A two-dimensional donor in a magnetic field: moment bounds

In effective atomic units H = ½(p + A)² − 1/r in the continuum plane, with A_φ = 0.25r and no spin. Enclose E, the lowest level that goes as e^(imφ) with m = −3.

Bounds are rounded outwards (lower ones down, upper ones up). Gaps and percentages come from the printed numbers.

The radial potential is 4.5/r² − 1/r − 0.75 + 0.03125r². Without the charge, the lowest radial function is g = r³ exp(−0.125r²), at 0.25. Write E = 0.25 − b. Then b > 0, and dropping the r² term gives b ≤ 51/49.

The true radial function ψ is positive, so μⱼ = ∫rʲgψ dr are moments of a positive measure. Testing the equation against rʲg gives (b + 0.25j)μⱼ₊₁ = μⱼ + ½j(j + 6)μⱼ₋₁. From μ₀ = 1,
  μ₁ = 1/b
  μ₂ = (μ₁ + (7/2)μ₀)/(b + 0.25) = (4 + 14b)/[b(1 + 4b)]
  μ₃ = (μ₂ + 8μ₁)/(b + 0.5) = (24 + 92b)/[b(1 + 4b)(1 + 2b)]
  μ₄ = (μ₃ + (27/2)μ₂)/(b + 0.75) = (312 + 1556b + 1512b²)/[b(1 + 4b)(1 + 2b)(3 + 4b)]
  μ₅ = (μ₄ + 20μ₃)/(b + 1) = (1752 + 8996b + 8872b²)/[b(1 + 4b)(1 + 2b)(3 + 4b)(1 + b)]
  μ₆ = (μ₅ + (55/2)μ₄)/(b + 1.25) = (41328 + 241464b + 372968b² + 166320b³)/[b(1 + 4b)(1 + 2b)(3 + 4b)(1 + b)(5 + 4b)]

So every Hankel determinant of the moments is positive. Each is cleared of positive factors here, and solved within the interval left so far.
  μ₀μ₂ − μ₁²: −1 + 14b² > 0, so b ≥ 0.26726.
  μ₁μ₃ − μ₂²: 2 + 11b − 13b² − 98b³ > 0, so b ≤ 0.35163.
  3×3, from μ₀ to μ₄: 18 + 63b − 780b² − 3524b³ + 4208b⁴ + 33456b⁵ + 31360b⁶ > 0, so b ≥ 0.28739.
  3×3, from μ₁ to μ₅: 1278 + 14043b + 37719b² − 87896b³ − 585508b⁴ − 924456b⁵ − 467264b⁶ > 0, so b ≤ 0.29078.
  4×4, from μ₀ to μ₆: 6156 + 192564b + 2049075b² + 7763064b³ − 14738112b⁴ − 218540288b⁵ − 608874544b⁶ + 167237376b⁷ + 4644514432b⁸ + 11413635072b⁹ + 13228327680b¹⁰ + 7653359616b¹¹ + 1770209280b¹² > 0, so b ≥ 0.28878.

To illustrate, take b a little off the final result. At b = 0.286, μ₁ to μ₄ are 3.49650, 13.0532, 52.1949 and 220.476, and the matrix from μ₀ has pivots 1.00, 0.828 and −1.8. At b = 0.291, μ₁ to μ₅ are 3.436426, 12.82149, 50.96447, 215.2302 and 956.2507, and the matrix from μ₁ has pivots 3.44, 3.13 and −0.74. So both are excluded.

Exact root isolation continues this, with abs(b) taken at the last upper bound:
last moment | degree in b | b ≥ | b ≤ | gap/abs(b) | seconds
μ₂ | 2 | 0.26 | 1.05 | 2.7 | <0.001
μ₃ | 3 | 0.267 | 0.352 | 0.29 | <0.001
μ₄ | 6 | 0.287 | 0.352 | 0.23 | 0.002
μ₅ | 6 | 0.2873 | 0.2908 | 0.012 | 0.003
μ₆ | 12 | 0.2887 | 0.2908 | 0.0073 | 0.006
μ₇ | 14 | 0.28878 | 0.28897 | 6.6e-4 | 0.007
μ₈ | 20 | 0.288871 | 0.288968 | 3.4e-4 | 0.02
μ₉ | 22 | 0.288871 | 0.288883 | 4.2e-5 | 0.02
μ₁₀ | 30 | 0.2888776 | 0.2888829 | 1.8e-5 | 0.04
μ₁₁ | 33 | 0.28887762 | 0.28887833 | 2.5e-6 | 0.05
μ₁₂ | 42 | 0.28887801 | 0.28887833 | 1.1e-6 | 0.1
μ₁₃ | 45 | 0.288878011 | 0.288878058 | 1.6e-7 | 0.1
So −0.038878058 ≤ E ≤ −0.038878011. First-order theory gives b ≈ √0.25·Γ(7/2)/Γ(4) ≈ 0.2769, which understates the binding by 4.1%.